An interlayer exciton above a metal gate

The carriers' planes are d = 0.5 apart, and the nearer is 1 from the gate, so v = 1/√(r² + 0.25) − 1/√(r² + 6.25). In excitonic units the relative motion in the continuum plane has H = −½∇² + V, with V = −v. Enclose E, the lowest level with angular momentum m = 0.

Bounds are rounded outwards (lower ones down, upper ones up), and coefficients so as to raise the parabola. Gaps and percentages come from the printed numbers.

Near 0, v ≈ 1.6, and far out v ≈ 3/r³. Since V ≥ −1/r, the Coulomb level with no nodes, n = 1/2, gives E ≥ −1²/(2·0.5²) = −2. V is concave in r², so it lies below the parabola −0.5803 + 0.131r² that touches at r = 1.4. Its frequency is ω = √0.262, so E ≤ −0.5803 + ω ≤ −0.0684.

The positive function ψ = (r + 0.27)^(0.243) exp(−0.9r) has
  Hψ/ψ = V − 0.405 + 0.6687/(r + 0.27) + 0.0919755/(r + 0.27)².
Interval arithmetic shows that this exceeds −0.409 everywhere, so by Barta's theorem E does too.
Some values, each from the unrounded v:
r | r·v | V | parabola | Hψ/ψ
0.04 | 0.0637 | −1.59 | −0.580 | 1.12
0.1 | 0.156 | −1.56 | −0.579 | 0.513
0.3 | 0.395 | −1.32 | −0.569 | −0.267
0.6 | 0.535 | −0.891 | −0.533 | −0.406
1 | 0.523 | −0.523 | −0.449 | −0.344
2 | 0.345 | −0.173 | −0.0563 | −0.265
3 | 0.218 | −0.0727 | 0.599 | −0.265
6 | 0.0735 | −0.0122 | 4.14 | −0.308

Temple's E ≥ ⟨H⟩ − variance/(ρ − ⟨H⟩) needs a floor ρ under all but one level of m = 0. Counting nodes in a staircase below V gives ρ = −0.001. The trial φ = (1 + 1.3r)exp(−1.3r) has Hφ = (1.69 − 1.0985r)exp(−1.3r) + Vφ, so ⟨H⟩ ≈ 0.2817 − 0.5796 = −0.2979, the first term being kinetic, with variance 0.00188. Subtracting 0.00188/0.297 gives E ≥ −0.3043.

Lehmann's and Ritz's bounds from (1 + αr)exp(−αr), with a geometric sequence of α chosen afresh in each row. The moments (uncertified) are Ritz's, and the variance is that of the mixture with the highest Temple bound. Gaps are relative to the binding at the best upper bound.
functions | first α | ratio | ⟨r⟩ | ⟨v⟩ | variance | lower | upper | gap/binding | seconds, given the α
1 | 1.3 | – | 1.20 | 0.580 | 0.0019 | −0.3043 | −0.2979 | 0.021 | 0.01
2 | 1 | 1.5 | 1.27 | 0.558 | 0.0012 | −0.3037 | −0.2996 | 0.014 | 0.02
3 | 1 | 2 | 1.29 | 0.555 | 1.9e-4 | −0.30012 | −0.29964 | 0.0016 | 0.02
5 | 0.9 | 1.5 | 1.28 | 0.557 | 2.5e-6 | −0.2997855 | −0.2997776 | 2.6e-5 | 0.02
8 | 0.6 | 1.5 | 1.28 | 0.557 | 5.3e-8 | −0.29977786 | −0.29977772 | 4.7e-7 | 0.03

So −0.29977786 ≤ E ≤ −0.29977772. Half of the variance comes from r < 1.3 with one function, and from r < 1.2 with 8. Relative to the binding energy, the earlier lower bounds fall short of the best upper one by 567% (Coulomb) and 36% (Barta).

Varying d:
d | parabola | lower | upper
0.175 | −0.074 | −0.64273 | −0.64271
0.35 | −0.074 | −0.40460 | −0.40458
0.5 | −0.0684 | −0.29978 | −0.29977
0.7 | −0.0585 | −0.21664 | −0.21663
1.4 | −0.0331 | −0.09701 | −0.09700